A two-dimensional exciton moving across a magnetic field

An electron and a hole with mass ratio m_h/m_e = 1.5 have pseudomomentum K = 1 across a field B = 2, which puts their guiding centres K/B = 0.5 apart. In units with reduced mass and Coulomb coupling 1, their relative motion has H = ½(p + A)² + 0.48(x − 0.5)² + 0.48y² − 1/r, with A = (−0.2y, 0.2x). Enclose E, the lowest level, in the 2D continuum.

Bounds, including intermediate ones, are rounded outwards (lower ones down, upper ones up), and each ε up to which W ≥ 0 is proved is rounded down. Gaps and percentages come from the printed numbers.

Expanded, H = H₀ − 1/r with H₀ = ½p² + ½r² − 0.48x + 0.2L_z + 0.12. Its normal modes have Ω⁴ − 2.08Ω² + 0.9216 = 0, or Ω = 0.8 and 1.2. So its spectrum starts at E₀ = 1.

By the diamagnetic inequality, 0.475(p + A)² − 1/r ≥ −2/0.95. The rest of H is at least 0.219, so E ≥ −1.887. Giving 0.445p² to the attraction puts its level n = 1/2 at −2/0.89. Then H₀ − 0.445p² has Ω⁴ − 0.3Ω² + 0.0049 = 0, or Ω = 0.1317 and 0.5317; and a classical minimum of −0.06103, so it's at least 0.270. Together, E ≥ −1.978. From above, the trial function e^(−λr) with n, m = 1/2, 0 has ⟨H⟩ = 0.5λ² − 2λ + 0.12 + 0.75/λ², and λ = 2.2 gives E ≤ −1.705.

To prove E ≥ ε, show that H − ε has no negative eigenvalue. For a share t of the kinetic energy, write H − ε = [t(p² + λ²)/2 − 1/r] + W. The bracket is diagonal in the Sturmians, which are Coulomb functions with the common exponent λ and ⟨1/r⟩ = 1. Its entries are tλn − 1, with n = radial nodes + |m| + ½, so only the first few are negative. If W ≥ 0, then W ≥ WP(PWP)⁻¹PW for any projector P (Aronszajn), and with P on a few Sturmians that leaves a finite matrix. For one function φ, with w = ⟨s, Wφ⟩ on each Sturmian s, the determinant changes sign, so that one negative eigenvalue is lifted, if ⟨φ, Wφ⟩ + Σw²/(tλn − 1) < 0. Sturmians left out of a table have w = 0.

Take t = 0.85, λ = 2.2 and ε = −1.734. Then H₀ − 0.425p² has Ω⁴ − 0.38Ω² + 0.0121 = 0, or Ω = 0.1873 and 0.5873; and a classical minimum of −51/1375, so it's at least 0.35020. That is at least ε + tλ²/2 = 0.323, so W ≥ 0. For the single Sturmian φ with n, m = 1/2, 0, which L_z annihilates,
  Wφ = [0.165/r − 0.566 + ½r² − 0.48x]φ.
The table has each operator's element between s and φ at λ = 1. By scaling, w is their sum with the weights −0.566/2.2 ≈ −0.257273, 0.5/2.2³ ≈ 0.0469572 and −0.48/2.2² ≈ −0.0991736, plus 0.165 for s = φ.
s (n, m) | overlap | r² | x | w | tλn − 1 | w²/(tλn − 1)
1/2, 0 | 1/2 | 3/4 | 0 | 0.071581 | −0.065 | −0.078828
3/2, 0 | −1/2 | −9/4 | 0 | 0.022983 | 1.805 | 2.93e-4
3/2, 1 | 0 | 0 | 3√2/8 | −0.052595 | 1.805 | 0.0015325
3/2, −1 | 0 | 0 | 3√2/8 | −0.052595 | 1.805 | 0.0015325
5/2, 0 | 0 | 9/4 | 0 | 0.10565 | 3.675 | 0.0030373
5/2, 1 | 0 | 0 | −√6/8 | 0.030366 | 3.675 | 2.51e-4
5/2, −1 | 0 | 0 | −√6/8 | 0.030366 | 3.675 | 2.51e-4
7/2, 0 | 0 | −3/4 | 0 | −0.035218 | 5.545 | 2.24e-4
The last column and ⟨φ, Wφ⟩ = 0.071581 add up to −1.3e-4 < 0. That lifts the bracket's only negative entry, so E ≥ −1.734.

Now P takes all Sturmians with n ≤ N. The upper bound is Rayleigh–Ritz's in the same shells, with its own λ, and both are checked in interval arithmetic.
N | functions | λ | t | lower | upper | gap/binding | seconds, given λ
1/2 | 1 | 2.3 | 0.809 | −1.7308 | −1.705 | 0.0095 | 0.02
3/2 | 4 | 1.9 | 0.94 | −1.7290 | −1.7248 | 0.0015 | 0.01
5/2 | 9 | 2.5 | 0.718 | −1.72756 | −1.72647 | 4.0e-4 | 0.02
9/2 | 25 | 2.5 | 0.718 | −1.7274047 | −1.727385 | 7.2e-6 | 0.02
13/2 | 49 | 3 | 0.5341 | −1.72739925 | −1.72739854 | 2.6e-7 | 0.06
The binding energy obeys 2.72739854 ≤ E₀ − E ≤ 2.72739925, and relative gaps use its lower end. The earlier lower bounds fall short of the best upper one by 5.9% (diamagnetic inequality), 9.2% (shared kinetic energy) and 0.24% (one-function projection).

Perturbation theory from −2 adds 0.3075 at first order, and −0.03882 (|m| = 0) and −0.0189 (|m| = 1) at second order. Its total, −1.7502, is below the best lower bound by 0.84% of the binding energy.

At N = 5/2 and λ = 2.5, a small t leaves more Sturmians with tλn < 1, and a large t makes W ≥ 0 fail sooner:
t | 1/(tλ) | W ≥ 0 is proved up to ε = | lower
0.07 | 5.71 | 0.745 | none found
0.2 | 2.00 | 0.268 | −1.7364
0.4 | 1.00 | −0.479 | −1.7295
0.718 | 0.557 | −1.727 | −1.72756
0.83 | 0.482 | −2.213 | −2.213

The best Ritz function's moments (uncertified), with the first trial's in brackets, are ⟨1/r⟩ ≈ 4.23 (4.40), ⟨x²⟩ ≈ 0.154 (0.155), ⟨y²⟩ ≈ 0.149 (0.155), ⟨x⟩ ≈ 0.0472 (0) and ⟨L_z⟩ ≈ −5.38e-4 (0). The weights of abs(m) = 0, 1 and 2 are 0.9961, 0.0038 and 1.5e-5.

Varying K/B, which leaves E₀ the same:
K/B | binding at least | at most
0.05 | 2.8351 | 2.8352
0.3 | 2.7969 | 2.7971
0.5 | 2.7273 | 2.7274
0.65 | 2.6524 | 2.6525

The lowest level of H + gx is concave in g, and its slope is the mean ⟨x⟩. So the chords between lower bounds at ±g and E ≤ −1.72739854 enclose that mean.
g | lower at g | lower at −g | mean ≥ | ≤
0.1 | −1.72319131 | −1.73263785 | 0.042 | 0.053
0.01 | −1.72693260 | −1.72787628 | 0.0465 | 0.0478
0.001 | −1.72735212 | −1.72744656 | 0.0464 | 0.0481
The exciton's velocity is dE/dK = 0.48·(0.5 − ⟨x⟩), so 0.21705 ≤ dE/dK ≤ 0.21768, against 0.24 without the field.